Three electrons on a ring with a sideways force

Three electrons (ħ = m = 1) move in the continuum on a ring of circumference 10, with −5 ≤ x ≤ 5, in the potential v(x) = −cos(πx/5). They have the softened Coulomb repulsion w(r) = 2/√(r² + 0.25) along the chord r = (10/π)|sin(πΔx/10)|. E is the lowest doublet without flux. What does a flux Φ of half a quantum do?

Bounds, including those on w and one-electron levels, are rounded outwards (lower ones down, upper ones up). Gaps come from the printed numbers.

The lowest one-electron levels are:
Φ | orbital | free wavenumber | energy to first order in v | certified at least
0 | 1 | 0 | 0 + 0 | −0.699
0 | 2, 3 | ±(1/5)π | 0.197 + 0 ± 0 | −0.125, 0.378
0 | 4, 5 | ±(2/5)π | 0.790 + 0 ± 0 | 0.858, 1.047
½ | 1, 2 | ±(1/10)π | 0.049 + 0 ± 0.500 | −0.699, −0.126
½ | 3, 4 | ±(3/10)π | 0.444 + 0 ± 0 | 0.391, 0.768
Dropping w gives E ≥ −2 × 0.699 − 0.125 = −1.523, and w ≥ w(10/π) ≥ 0.620 for each of three pairs raises that to 0.337.

A preliminary trial state gives E ≤ 2.36. Bazley's inequality w ≥ P[P(w + c)⁻¹P]⁻¹P − c holds for any projection P and shift c > 0. If P keeps the orbital products with energy under the cutoff 2.36 + 3c, all others stay at or above 2.36, and a finite matrix gives the bound. Projected singly, the pairs in the orbitals (1,1,2), even or odd under exchange, would trade means for harmonic means:
pair | number | ⟨w⟩ | 1/⟨1/(w + 0.7)⟩ − 0.7
(1,1) even | 1 | 2.192 | 1.845
(1,2) odd | 1.5 | 1.646 − 0.492 ≈ 1.154 | 1.059
(1,2) even | 0.5 | 1.646 + 0.492 ≈ 2.138 | 1.787
First order is about −1.523 + 2.192 + 1.5 × 1.154 + 0.5 × 2.138 ≈ 3.469. The cutoff 4.46 keeps 154 doublets and gives 2.350. The best trial state's main configurations in the first eight orbitals have these uncertified weights.
orbitals | energy | in that matrix's lowest state | in the best trial state
(1,1,2) | −2 × 0.699 − 0.125 = −1.523 | 0.3513 | 0.3467
(1,2,3) | −0.699 − 0.125 + 0.378 = −0.446 | 0.3175 | 0.3181
(1,1,4) | −2 × 0.699 + 0.858 = −0.540 | 0.1518 | 0.1517
(1,3,4) | −0.699 + 0.378 + 0.858 = 0.537 | 0.0860 | 0.0875
(1,2,5) | −0.699 − 0.125 + 1.047 = 0.223 | 0.0353 | 0.0356
(2,2,4) | −2 × 0.125 + 0.858 = 0.608 | 0.0163 | 0.0166
(2,3,3) | −0.125 + 2 × 0.378 = 0.631 | 0.0126 | 0.0127
all others | – | 0.0292 | 0.0311

Rayleigh–Ritz gives upper bounds, and gaps are relative to w's effect, 3.88.
c | cutoff | states | lower | upper | gap | time
0.7 | 4.46 | 154 | 2.3504 | 2.3547 | 0.11% | 40 ms
2 | 8.36 | 388 | 2.3525 | 2.3537 | 0.031% | 0.098 s
5 | 17.36 | 1144 | 2.35321 | 2.35336 | 0.0039% | 0.74 s
So 2.35321 ≤ E ≤ 2.35336. The trial state has ⟨Σw⟩ ≈ 2.98 and largest natural occupations 1.657, 0.982, 0.274, 0.058.

The same method encloses the other states.
state | bound without w | main orbitals and weight | lower | upper | minus E
lowest quartet at Φ = 0 | −0.446 | (1,2,3), 71% | 2.445741 | 2.445755 | [0.092381, 0.092545]
lowest doublet at Φ = ½ | −1.524 | (1,1,2), 32% | 2.32324 | 2.32338 | [−0.03012, −0.02983]
lowest quartet at Φ = ½ | −0.434 | (1,2,3), 75% | 2.507419 | 2.507434 | [0.154059, 0.154224]
The flux lowers the ground state by between 0.02983 and 0.03012. The ground state is a doublet at both fluxes.

Other repulsions give:
w | ground state at Φ = 0 | at Φ = ½ | shift
0.2/√(r² + 0.25) | doublet [−1.03485, −1.03458] | doublet [−1.03616, −1.03593] | [−0.00158, −0.00108]
0.5/√(r² + 0.25) | doublet [−0.34963, −0.34879] | doublet [−0.35260, −0.35175] | [−0.00381, −0.00212]
1/√(r² + 0.25) | doublet [0.6749, 0.6763] | doublet [0.6660, 0.6674] | [−0.0103, −0.0075]
3/√(r² + 0.25) | quartet [3.72968, 3.72977] | doublet [3.69552, 3.69576] | [−0.03425, −0.03392]